The transverse-field Ising model on a 12-site fragment of the square lattice, at Γ = 3

With Pauli matrices on 12 sites, H = C − Γ Σ Xᵢ and C = Σ J ZᵢZⱼ over 16 bonds:
J = 1 on 1–2, 1–4, 2–5, 3–4, 3–7, 4–5, 4–8, 5–6, 5–9, 6–10, 7–8, 8–9, 8–11, 9–10, 9–12, 11–12
Bound the lowest energy E₀.

Bounds are rounded outwards (lower ones down, upper ones up), and the values g(b) are rounded down before they are summed. Errors come from the printed bounds.

C is least, −16, in 2 configurations, such as {2,4,6,7,9,11} down. So −16 − 12×3 = −52 ≤ E₀ ≤ −36, the energy with every X = 1. Give each site half of its bonds' energy, of size at most ½Σ|J|. Xᵢ anticommutes with that, so E₀ ≥ −8×√(3² + 1²) − 4×√(3² + 2²) ≥ −39.721.

No off-diagonal element is positive, so E₀ ≥ min Hψ/ψ over configurations, for any ψ > 0 (Barta). Take ψ = r^(C/2) with r = 0.8524. If flipping site i raises C by 2bᵢ, then Hψ/ψ = Σ g(bᵢ) with g(b) = −b/2 − 3×0.8524ᵇ, which is at least −3.584 at b = 4, −3.18 at 2, −3 at 0, −3.129 at −2, −3.683 at −4. The worst configuration at each value of C:
C | configurations | down spins of the worst | Hψ/ψ
−16 | 2 | {2,4,6,7,9,11} | 4g(4) + 8g(2) ≥ −39.776
−12 | 24 | {2,4,6,7,9} | 3g(4) + 7g(2) + g(0) + g(−2) ≥ −39.141
−8 | 216 | {1,3,5,8} | 3g(4) + 4g(2) + 3g(0) + 2g(−2) ≥ −38.73
−4 | 936 | {2,4,6,7} | g(4) + 6g(2) + 2g(0) + 2g(−2) + g(−4) ≥ −38.605
0 | 1740 | {1,3,5} | g(4) + 4g(2) + 2g(0) + 4g(−2) + g(−4) ≥ −38.503
4 | 936 | {2,4} | g(4) + 2g(2) + 2g(0) + 6g(−2) + g(−4) ≥ −38.401
8 | 216 | {1,3} | 2g(2) + 3g(0) + 4g(−2) + 3g(−4) ≥ −38.925
12 | 24 | {1} | g(2) + g(0) + 7g(−2) + 3g(−4) ≥ −39.132
16 | 2 | {} | 8g(−2) + 4g(−4) ≥ −39.764
So Barta's bound is E₀ ≥ −39.776.

The eigenvector certifies −37.43265 ≤ E₀ ≤ −37.43264. It has mean X ≈ 0.95, and weight ≈ 0.0098 on the 2 minima of C. Optimized Barta and Rayleigh bounds, with sizes counted after symmetry, and errors from that upper end relative to the 1.43264 that it gains below −36:
  log ψ ∝ C (1 parameter): −39.770 (163%) and −37.393 (2.8%)
  a weight per bond (3 parameters): −39.552 (148%) and −37.394 (2.7%)
  + ZᵢZⱼ at distance 2 (7 parameters): −37.929 (35%) and −37.4298 (0.20%)
  + all ZᵢZⱼ (12 parameters): −37.610 (12%) and −37.43225 (0.027%)
  + any function of each bᵢ (14 parameters, 0.1 s): −37.504 (5.0%) and −37.43251 (<0.01%)
Minimizing ⟨H⟩ subject only to ⟨O†O⟩ ≥ 0 needs no enumeration. It gives −37.493 (4.2%; 38 moments) with O spanned by 1 and single Paulis, −37.493 (4.2%; 73 moments) with bond ZZ too and −37.4347 (0.14%; 411 moments, 0.5 s) with all bond strings.

The two simple lower bounds at other fields, each retuned:
Γ | anticommutation ≥ | r | Barta ≥ | E₀ ≤
0.25 | −16.31 | 0.46 | −16.47 | −16.15
1 | −20.26 | 0.677 | −20.51 | −18.52
10 | −121.20 | 0.9514 | −121.21 | −120.40